Building the Kantorovich potential of four electrons on 10 sites of a triangular lattice

A finite lattice model has four electrons, at most one per site. Along two unit vectors at 60°, the sites are A (2,0), B (1,1), C (2,1), D (3,1), E (0,2), F (1,2), G (2,2), H (3,2), J (0,3), K (2,3):

    A
   B C D
  E F G H
   J   K

The Coulomb pair energy 100/r is rounded to w = 100, 58, 50, 38, 33 at squared distances r² = 1, 3, 4, 7, 9. The mean occupations are ρ = A 0.2, B 0.4, C 0.2, D 0.6, E 0.6, F 0.2, G 0.2, H 0.6, J 0.4, K 0.6. A plan is a mixture of configurations (lists of occupied sites) with these means, and V is the least mean repulsion of any plan. No quantum state with these occupations has less.

The pair energies are
    B   C   D   E   F   G   H   J   K
A 100 100  58  50  58  50  38  38  33
B     100  50 100 100  58  38  58  38
C         100  58 100 100  58  50  50
D              38  58 100 100  38  58
E                 100  50  33 100  38
F                     100  50 100  58
G                         100  58 100
H                              38 100
J                                  50

Given any potential u on the sites, call a configuration's repulsion minus its sum of u its net energy. If c is the lowest of the 210 net energies, averaging gives V ≥ c + Σ u_i ρ_i. Start from the potential of ρ less the one unit of charge nearest the site (its own first), rounded: u = A 133, B 170, C 200, D 176, E 157, F 211, G 226, H 179, J 148, K 161. The lowest is AEGH, with c = 321 − 133 − 157 − 226 − 179 = −374, so V ≥ −374 + 685 = 311.

If every lowest configuration has at most k electrons in a set S, but ρ(S) > k, raising u on S by δ gains δ(ρ(S) − k), until a fuller configuration ties. Each step scans many sets for an S with a large gain. It lists the configurations that are lowest, then one that ties with them soonest and its present net energy.
1. S = BCDEF has ρ = 2 but gets 1 from AEGH. BDFK has 3 there, at 362 − 170 − 176 − 211 − 161 = −356, so δ = 18/2 = 9. Now u = (133, 179, 209, 185, 166, 220, 226, 179, 148, 161), c = −383, V ≥ 320.
2. S = DH has ρ = 1.2 but gets 1 from AEGH, BDFK. DEFH has 2 there, at 379 − 185 − 166 − 220 − 179 = −371, so δ = 12. Now u = (133, 179, 209, 197, 166, 220, 226, 191, 148, 161), c = −395, V ≥ 322.4.
3. S = ACDHJK has ρ = 2.6 but gets 2 from AEGH, BDFK, DEFH. BDHJ has 3 there, at 322 − 179 − 197 − 191 − 148 = −393, so δ = 2. Now u = (135, 179, 211, 199, 166, 220, 226, 193, 150, 163), c = −399, V ≥ 323.6.
4. S = HK has ρ = 1.2 but gets 1 from AEGH, BDFK, BDHJ, BDJK, DEFH. CEHK has 2 there, at 337 − 211 − 166 − 193 − 163 = −396, so δ = 3. Now u = (135, 179, 211, 199, 166, 220, 226, 196, 150, 166), c = −402, V ≥ 324.2.

The lowest configurations can now be mixed into ρ, and such a plan attains the bound:
probability | configuration | repulsion | sum of u
0.4 | BDJK | 50 + 58 + 38 + 38 + 58 + 50 = 292 | 694
0.2 | AEGH | 50 + 50 + 38 + 50 + 33 + 100 = 321 | 723
0.2 | CEHK | 58 + 58 + 50 + 33 + 38 + 100 = 337 | 739
0.2 | DEFH | 38 + 58 + 100 + 100 + 33 + 50 = 379 | 781
Hence V = 0.4·292 + 0.2·321 + 0.2·337 + 0.2·379 = 324.2, which is 121.64 below the mean field, Σ_{i<j} w_ij ρ_i ρ_j = 445.84. Relative to that 121.64, the gap was 11% initially, 3.5% after step 1, 1.5% after step 2 and 0.49% after step 3.